Where Temple's bound loses for ¹Σ⁺, ³Σ⁺, ³Π and ¹Π in LiHe³⁺ at R = 1.5 bohr

Two electrons move in the continuum around fixed nuclei: Li and He are a distance R apart, where R = 1.5. In atomic units Ĥ = h₁ + h₂ + 1/r₁₂, with h = −∇²/2 − 3/r_Li − 2/r_He. Energies omit the nuclear repulsion, 6/1.5 = 4. The point group is C∞v, of whose rotations about the z axis only multiples of 45° are used to sort the states. In each of the sectors ¹Σ⁺ (totally symmetric), ³Σ⁺, ³Π (transforming like x) and ¹Π, the levels are E₀ ≤ E₁ ≤ …, with each multiplet counted once. How is a trial function's residual spread over kinetic energy, and what does weighting it gain?

Bounds are rounded outwards (lower ones and ρ down, upper ones up), and gaps and percentages come from the printed numbers. Gaps, w and w·m are rounded up, and shares of ‖r‖² down.

Certified lower bounds on the levels of h include −5.872 (1σ), −3.874 (2σ), −2.285 (1π), −1.949 (3σ), −1.733 (4σ), −1.435 (2π) and −1.128 (3π). Their sums bound the levels of Ĥ, as the repulsion is positive. Bazley's projection, 1/r₁₂ ≥ (Q r₁₂ Q)⁻¹ with Q spanned by the pairs of 45 orbitals, restores part of it:

sector | some low configurations without repulsion | Bazley's E₀ ≥ | Bazley's E₁ ≥
¹Σ⁺ | (1σ)² −11.744, 1σ 2σ −9.746, 1σ 3σ −7.821 | −10.194 | −8.893
³Σ⁺ | 1σ 2σ −9.746, 1σ 3σ −7.821, 1σ 4σ −7.605 | −9.067 | −7.236
³Π | 1σ 1π −8.157, 1σ 2π −7.307, 1σ 3π −7.000 | −7.471 | −6.816
¹Π | 1σ 1π −8.157, 1σ 2π −7.307, 1σ 3π −7.000 | −7.410 | −6.800

For a normalized ψ of K symmetrized correlated Gaussians, λ = ⟨Ĥ⟩ is an upper bound and r = (Ĥ − λ)ψ is the residual. If λ < ρ ≤ E₁, then (Ĥ − E₀)(Ĥ − ρ) ≥ 0, which gives Temple's E₀ ≥ λ − ‖r‖²/(ρ − λ). Even with half its kinetic energy, h is certified to stay above −11. So with T the electrons' kinetic energy and any s > 0, Ĥ + c ≥ (T + s)/2 for c = 22 + s/2. Dividing the product by Ĥ + c discounts the residual's short wavelengths, and gives the weighted bound E₀ ≥ λ − μ(ρ + c)/(ρ − λ) for a certified μ ≥ 2⟨r|(T + s)⁻¹|r⟩. Both norms are rounded up far enough to cover the rounding of λ.

Both norms come from m(t) = ⟨r|exp(−tT)|r⟩, in which kinetic energies above about 1/t are damped: ‖r‖² = m(0), and μ must be at least 2∫exp(−st)m(t)dt over t > 0. That integrand is convex, so trapezoids overestimate it, and any μ ≥ Σ w·m will do. The weight w is exp(−st) times the lengths of the intervals beside t, with 2/s for the unbounded one. Each sector's first table has m for several bases, and that sum for the largest, all rounded up. Its second compares some smaller bases' gaps with their error, estimated by the height δ of their λ above the best one.

¹Σ⁺ has ρ = −8.893, s = 5 and c = 24.5:

t | m, K = 16 | m, K = 64 | m, K = 256 | w | w·m
0 | 11.1 | 1.47 | 0.338 | 2.00×10⁻⁷ | 6.76×10⁻⁸
2×10⁻⁷ | not computed | not computed | 0.0570 | 1.00×10⁻⁶ | 5.70×10⁻⁸
1×10⁻⁶ | not computed | not computed | 0.0101 | 4.80×10⁻⁶ | 4.85×10⁻⁸
5×10⁻⁶ | not computed | 0.284 | 0.00230 | 1.90×10⁻⁵ | 4.37×10⁻⁸
2×10⁻⁵ | not computed | 0.123 | 0.000782 | 9.50×10⁻⁵ | 7.43×10⁻⁸
0.0001 | 3.95 | 0.0373 | 0.000229 | 0.000480 | 1.10×10⁻⁷
0.0005 | 1.27 | 0.00988 | 8.21×10⁻⁵ | 0.00190 | 1.56×10⁻⁷
0.002 | 0.400 | 0.00318 | 3.35×10⁻⁵ | 0.00941 | 3.16×10⁻⁷
0.01 | 0.0866 | 0.000731 | 9.38×10⁻⁶ | 0.0457 | 4.29×10⁻⁷
0.05 | 0.0144 | 0.000122 | 1.39×10⁻⁶ | 0.148 | 2.06×10⁻⁷
0.2 | 0.00219 | 1.67×10⁻⁵ | 1.58×10⁻⁷ | 0.203 | 3.21×10⁻⁸

The sum is at most 1.55×10⁻⁶. With μ = 1.55×10⁻⁶ and λ = −10.1088197 the gap is 1.55×10⁻⁶·15.607/1.2158197 ≤ 0.0000199, against Temple's 0.338/1.2158197 ≤ 0.279. So E₀ ∈ [−10.1088396, −10.1088197].

K | λ | δ | ‖r‖² | μ | Temple gap/δ | weighted gap/δ
1 | −9.242 | 0.867 | 39.2 | 1.36 | 130 | 70
2 | −9.822 | 0.287 | 35.3 | 0.434 | 132 | 25
4 | −9.982 | 0.127 | 25.9 | 0.209 | 187 | 24
8 | −10.076 | 0.0328 | 17.1 | 0.0714 | 441 | 29

³Σ⁺ has ρ = −7.236, s = 5 and c = 24.5:

t | m, K = 16 | m, K = 64 | m, K = 256 | w | w·m
0 | 8.57 | 1.24 | 0.258 | 2.00×10⁻⁷ | 5.16×10⁻⁸
2×10⁻⁷ | not computed | not computed | 0.0398 | 1.00×10⁻⁶ | 3.98×10⁻⁸
1×10⁻⁶ | not computed | not computed | 0.00659 | 4.80×10⁻⁶ | 3.17×10⁻⁸
5×10⁻⁶ | not computed | 0.256 | 0.00169 | 1.90×10⁻⁵ | 3.22×10⁻⁸
2×10⁻⁵ | not computed | 0.107 | 0.000740 | 9.50×10⁻⁵ | 7.03×10⁻⁸
0.0001 | 2.95 | 0.0307 | 0.000303 | 0.000480 | 1.46×10⁻⁷
0.0005 | 0.875 | 0.00883 | 0.000112 | 0.00190 | 2.13×10⁻⁷
0.002 | 0.264 | 0.00286 | 3.77×10⁻⁵ | 0.00941 | 3.55×10⁻⁷
0.01 | 0.0701 | 0.000718 | 8.09×10⁻⁶ | 0.0457 | 3.70×10⁻⁷
0.05 | 0.0147 | 0.000117 | 9.62×10⁻⁷ | 0.148 | 1.43×10⁻⁷
0.2 | 0.00196 | 1.57×10⁻⁵ | 8.84×10⁻⁸ | 0.203 | 1.80×10⁻⁸

The sum is at most 1.48×10⁻⁶. With μ = 1.48×10⁻⁶ and λ = −9.0613611 the gap is 1.48×10⁻⁶·17.264/1.8253611 ≤ 0.0000140, against Temple's 0.258/1.8253611 ≤ 0.142. So E₀ ∈ [−9.0613751, −9.0613611].

K | λ | δ | ‖r‖² | μ | Temple gap/δ | weighted gap/δ
1 | −8.097 | 0.964 | 30.2 | 1.36 | 36 | 28
2 | −8.647 | 0.414 | 29.3 | 0.611 | 50 | 18
4 | −8.953 | 0.108 | 21.7 | 0.186 | 117 | 17
8 | −9.032 | 0.0294 | 14.3 | 0.0562 | 271 | 18

³Π has ρ = −6.816, s = 5 and c = 24.5 (its Gaussians also reach ³Φ, which Bazley's bound puts above −6.522):

t | m, K = 16 | m, K = 64 | m, K = 256 | w | w·m
0 | 5.01 | 1.02 | 0.345 | 1.00×10⁻⁶ | 3.45×10⁻⁷
1×10⁻⁶ | not computed | not computed | 0.0360 | 5.00×10⁻⁶ | 1.80×10⁻⁷
5×10⁻⁶ | not computed | not computed | 0.0110 | 1.90×10⁻⁵ | 2.09×10⁻⁷
2×10⁻⁵ | not computed | 0.0924 | 0.00313 | 9.50×10⁻⁵ | 2.98×10⁻⁷
0.0001 | 1.15 | 0.0350 | 0.000939 | 0.000480 | 4.51×10⁻⁷
0.0005 | 0.376 | 0.0104 | 0.000392 | 0.00190 | 7.45×10⁻⁷
0.002 | 0.170 | 0.00415 | 0.000175 | 0.00941 | 1.65×10⁻⁶
0.01 | 0.0517 | 0.00136 | 6.03×10⁻⁵ | 0.0457 | 2.76×10⁻⁶
0.05 | 0.0130 | 0.000295 | 1.49×10⁻⁵ | 0.148 | 2.21×10⁻⁶
0.2 | 0.00237 | 5.00×10⁻⁵ | 2.47×10⁻⁶ | 0.203 | 5.02×10⁻⁷

The sum is at most 9.35×10⁻⁶. With μ = 9.35×10⁻⁶ and λ = −7.464302 the gap is 9.35×10⁻⁶·17.684/0.648302 ≤ 0.000256, against Temple's 0.345/0.648302 ≤ 0.533. So E₀ ∈ [−7.464558, −7.464302].

K | λ | δ | ‖r‖² | μ | Temple gap/δ | weighted gap/δ
2 | −7.250 | 0.214 | 22.4 | 0.329 | 241 | 63
4 | −7.370 | 0.0943 | 15.4 | 0.104 | 295 | 35
8 | −7.441 | 0.0233 | 10.2 | 0.0383 | 700 | 47

¹Π has ρ = −6.8, s = 5 and c = 24.5 (its Gaussians also reach ¹Φ, which Bazley's bound puts above −6.522):

t | m, K = 16 | m, K = 64 | m, K = 256 | w | w·m
0 | 5.88 | 1.47 | 0.455 | 1.00×10⁻⁶ | 4.55×10⁻⁷
1×10⁻⁶ | not computed | not computed | 0.0666 | 5.00×10⁻⁶ | 3.33×10⁻⁷
5×10⁻⁶ | not computed | not computed | 0.0135 | 1.90×10⁻⁵ | 2.57×10⁻⁷
2×10⁻⁵ | not computed | 0.126 | 0.00354 | 9.50×10⁻⁵ | 3.37×10⁻⁷
0.0001 | 1.58 | 0.0380 | 0.00109 | 0.000480 | 5.24×10⁻⁷
0.0005 | 0.452 | 0.0139 | 0.000419 | 0.00190 | 7.97×10⁻⁷
0.002 | 0.190 | 0.00523 | 0.000199 | 0.00941 | 1.88×10⁻⁶
0.01 | 0.0576 | 0.00143 | 7.60×10⁻⁵ | 0.0457 | 3.48×10⁻⁶
0.05 | 0.0132 | 0.000307 | 1.96×10⁻⁵ | 0.148 | 2.91×10⁻⁶
0.2 | 0.00229 | 5.13×10⁻⁵ | 3.48×10⁻⁶ | 0.203 | 7.07×10⁻⁷

The sum is at most 1.17×10⁻⁵. With μ = 1.17×10⁻⁵ and λ = −7.395641 the gap is 1.17×10⁻⁵·17.7/0.595641 ≤ 0.000348, against Temple's 0.455/0.595641 ≤ 0.764. So E₀ ∈ [−7.395989, −7.395641].

K | λ | δ | ‖r‖² | μ | Temple gap/δ | weighted gap/δ
2 | −7.187 | 0.209 | 23.2 | 0.328 | 287 | 72
4 | −7.320 | 0.0756 | 16.3 | 0.104 | 415 | 47
8 | −7.373 | 0.0226 | 10.1 | 0.0381 | 780 | 52

At most 2.72 m(t) of ‖r‖² can lie at kinetic energies T < 1/t, so the rest lies higher. That share is shown for the largest basis, using a lower bound on its ‖r‖². The table also gives the factors by which the error and the two norms fall as K grows, and the enclosure's width relative to the ionization energy (the ion's ground energy, from a separate trial function, less this level's upper bound: −5.870 + 10.108 = 4.238 for ¹Σ⁺, −5.870 + 9.061 = 3.191 for ³Σ⁺, −5.870 + 7.464 = 1.594 for ³Π, −5.870 + 7.395 = 1.525 for ¹Π).

sector | share of ‖r‖² | K | δ falls by | μ by | ‖r‖² by | width | seconds for the largest basis
¹Σ⁺ | 1 − 2.72·0.0101/0.336 ≥ 91% at T > 1000000 | 2 → 8 | 8.8 | 6.1 | 2.1 | 0.00047% | 50
³Σ⁺ | 1 − 2.72·0.00659/0.257 ≥ 93% at T > 1000000 | 2 → 8 | 14 | 11 | 2.0 | 0.00044% | 46
³Π | 1 − 2.72·0.0360/0.343 ≥ 71% at T > 1000000 | 2 → 8 | 9.2 | 8.6 | 2.2 | 0.016% | 61
¹Π | 1 − 2.72·0.0135/0.453 ≥ 91% at T > 200000 | 2 → 8 | 9.2 | 8.6 | 2.3 | 0.023% | 65